Cutting a seven-site cluster with nine bonds into fragments: lower bounds in the Hubbard model

The seven sites have one orbital each, and the nine bonds are 1–2–3–4–5, 1–5, 1–6, 2–6, 2–7 and 3–6. The Hamiltonian is H = −t Σ hᵢⱼ + U Σ nᵢ↑nᵢ↓, where hᵢⱼ = Σσ (c†ᵢσ cⱼσ + h.c.) hops along a bond. Here t = −1 and U = 8, so energies are in units of |t|.

We bound E₀, the lowest energy of this finite lattice model with four electrons, using interacting pieces of at most six sites.

Bounds are rounded outwards (lower ones down, upper ones up, after a tiny safety margin that can shift even round values), unless marked “about”. Gaps and percentages come from the printed numbers.

From above, the best determinant found, with Sᶻ = 1, gives −4.695 and a Lanczos vector of spin 0 over 441 determinants gives E₀ ≤ −5.304, with a hopping energy of −5.76. For a lower bound, put xᵢ = nᵢ − 1 and qᵢ = xᵢ²/2. Since Σxᵢ = −3, the on-site terms equal 8Σqᵢ − 12, and any multiple μ(Σxᵢ + 3) can be subtracted. If H is cut into pieces, E₀ is at least the sum of their lowest eigenvalues, each taken over all electron numbers N and spins S (Anderson's bound).

Start with the bonds. Each term is shared equally among those of the nine pieces that contain it. Here μ = −4.8, which leaves a constant of 2.4. Like pieces share a row.

piece | how many | N, S | energy ≥
h₁₂ + (8/3)q₁ + 2q₂ + 1.6x₁ + 1.2x₂ | 3 | 1, 1/2 | −1.234
h₁₅ + (8/3)q₁ + 4q₅ + 1.6x₁ + 2.4x₅ | 2 | 1, 1/2 | −1.336
h₁₆ + (8/3)(q₁ + q₆) + 1.6(x₁ + x₆) | 2 | 1, 1/2 | −1.267
h₂₇ + 2q₂ + 8q₇ + 1.2x₂ + 4.8x₇ | 1 | 1, 1/2 | −1.545
h₄₅ + 4(q₄ + q₅) + 2.4(x₄ + x₅) | 1 | 1, 1/2 | −1.401

So E₀ ≥ 2.4 − 3×1.234 − 2×1.336 − 2×1.267 − 1.545 − 1.401 = −9.454. The pieces' ground states disagree: ⟨q₂⟩ is 0.178 in {2, 7} but 0.242 in {2, 6} (the symmetry-averaged trial state has 0.211). Moving a little of a term to the piece where it contributes the higher energy raises the sum.

The next table tunes the shares, then adds a free-electron piece that spans the whole graph (its minimum is −Σ|one-electron levels|), and then lets overlapping pieces trade terms Sᵢ·Sⱼ, xᵢxⱼ and longer hops that cancel in the sum. Each entry has its own tuned μ. A piece that lies inside a larger one is dropped.

pieces | how many | sites in each | equal | tuned | free piece | trades | gap/hopping energy | seconds
bonds | 9 | 2 | −9.296 | −9.096 | −6.736 | −6.736 | 25% | 0.8
stars (a site and its neighbours) | 5 | 3–5 | −6.421 | −6.084 | −6.049 | −5.689 | 6.7% | 1.3
connected triples | 13 | 3 | −7.905 | −6.741 | −6.454 | −6.098 | 14% | 1.9
connected sets of four | 17 | 4 | −7.119 | −6.071 | −6.054 | −5.609 | 5.3% | 3.7
bonds with all their neighbours | 5 | 4–6 | −6.122 | −5.680 | −5.680 | −5.383 | 1.4% | 5.0

For the bonds with all their neighbours, the three steps remove 54%, 0% and 36% of the equal shares' gap. Without the free piece, the tuned bonds do worse than simply dropping U, which gives about −7.06.

Here is a whole certificate on the bonds with all their neighbours, with the shares from the column “tuned” rounded. Here μ = −4. Two pieces are left with no terms. Copies are images under the symmetry (1↔3, 4↔5). A piece's slack is its mean in the symmetry-averaged trial state less its bound.

piece | copies | N, S | energy ≥ | slack
0.35h₁₂ + 0.4h₁₆ + 0.65h₂₃ + 0.5(h₂₆ + h₂₇ + h₃₄) + 0.6h₃₆ + 1.55q₁ + 4(q₂ + q₆ + q₇) + 4.85q₃ + 1.45q₄ + 0.7(x₁ + x₄) + 2(x₂ + x₆ + x₇) + 2.6x₃ | 2 | 4, 1 | −2.070 | 0.050
0.5(h₁₅ + h₃₄) + h₄₅ + 1.6(q₁ + q₃) + 6.55(q₄ + q₅) + 0.7(x₁ + x₃) + 3.3(x₄ + x₅) | 1 | 3, 1/2 | −1.564 | 0.299

So E₀ ≥ −2×2.070 − 1.564 = −5.704. The slacks of all copies add up to 0.399, which is this certificate's gap up to rounding, and 75% of that lies in the piece on {1, 3, 4, 5}. The best entry in the table of all the cuts gives −5.383 ≤ E₀ ≤ −5.304.